A Delsarte–Yudin test of an eigenspace embedding of the point graph of a generalized quadrangle of order (5, 25) as a ground state of exp(−2r²) on S¹⁰⁴

N = 756 classical particles lie on the unit sphere in ℝ¹⁰⁵, and r is the chord between two. The energy E sums exp(−2r²) over all 285390 pairs, and E₀ is its minimum. The candidate is the vertices of the point graph of a generalized quadrangle of order (5, 25), which is distance-regular with intersection array {130, 125; 1, 26}, projected on the eigenspace −26 of its adjacency matrix and normalized.

Bounds are rounded outwards (lower ones down, upper ones up).

A vertex has 130, 625 others at graph distances 1, 2. The eigenvalue equation for the inner products t_i at distance i reads 130t₁ = −26, 1 + 4t₁ + 125t₂ = −26t₁, so they are −1/5, 1/25. Their squares sum to 36/5 over all vertices, which confirms the dimension 756/(36/5) = 105.

With t = x·y = 1 − r²/2, a pair has f(t) = exp(4t − 4). The zonal polynomials of S¹⁰⁴ are P₁ = t, P₂ = (105t² − 1)/104, P₃ = (107t³ − 3t)/104, P₄ = (11663t⁴ − 642t² + 3)/11024, … Decimals are calculated from unrounded values, and then rounded.
t | partners n | f | P₂ | P₃ | P₄
−1/5 | 130 | 0.008229747 | 2/65 | −4/1625 | −157/430625
1/25 | 625 | 0.021493601 | −1/125 | −17/15625 | 3761/20703125
So E/N = ½ Σ n f = 7.251684. The candidate's structure factors S_k = 1 + Σ n P_k are S₁ = 0, S₂ = 0, S₃ = 0, S₄ = 35316/33125, so it's a 3-design. Any configuration's S_k are sums of squares, and for h = Σ c_k P_k,
2E/N = 756c₀ − h(1) + Σ n (f − h) + Σ_(k≥1) c_k S_k.
A bound needs h ≤ f and c₁, c₂, … ≥ 0.

Equality needs h to touch f at each of the candidate's values of t, tangentially. That takes degree 3, which the design's strength covers. The divided differences of f at −1/5, −1/5, 1/25, 1/25 are
order 0: 0.008229747, 0.008229747, 0.021493601, 0.021493601
order 1: 0.032918988, 0.05526606, 0.085974405
order 2: 0.093112797, 0.12795144
order 3: 0.14516101
Newton's products expand as
t + 1/5 = 1/5 + P₁
(t + 1/5)² = 26/525 + (2/5) P₁ + (104/105) P₂
(t + 1/5)²(t − 1/25) = 8/4375 + (696/13375) P₁ + (312/875) P₂ + (104/107) P₃
So h = 0.019690282 + 0.077717906 P₁ + 0.14398628 P₂ + 0.14109108 P₃. The slack f − h = (t + 1/5)²(t − 1/25)² f⁽⁴⁾(ξ)/24 is nonnegative, like every derivative of f.

Hence E₀/N ≥ (756c₀ − h(1))/2 ≈ (756 × 0.019690282 − 0.38248555)/2. Both slack sums vanish exactly on the candidate, so it is a ground state, and 7.251683 ≤ E₀/N ≤ 7.251684. Newton's products have no negative coefficient on P₁, P₂, …, so the proof works for every f with nonnegative derivatives: the candidate is universally optimal in Cohn and Kumar's sense.

Lower degrees give 6.87 (degree 1, contacts at −0.001) and 7.05 (degree 2, contacts at −1, 0.007).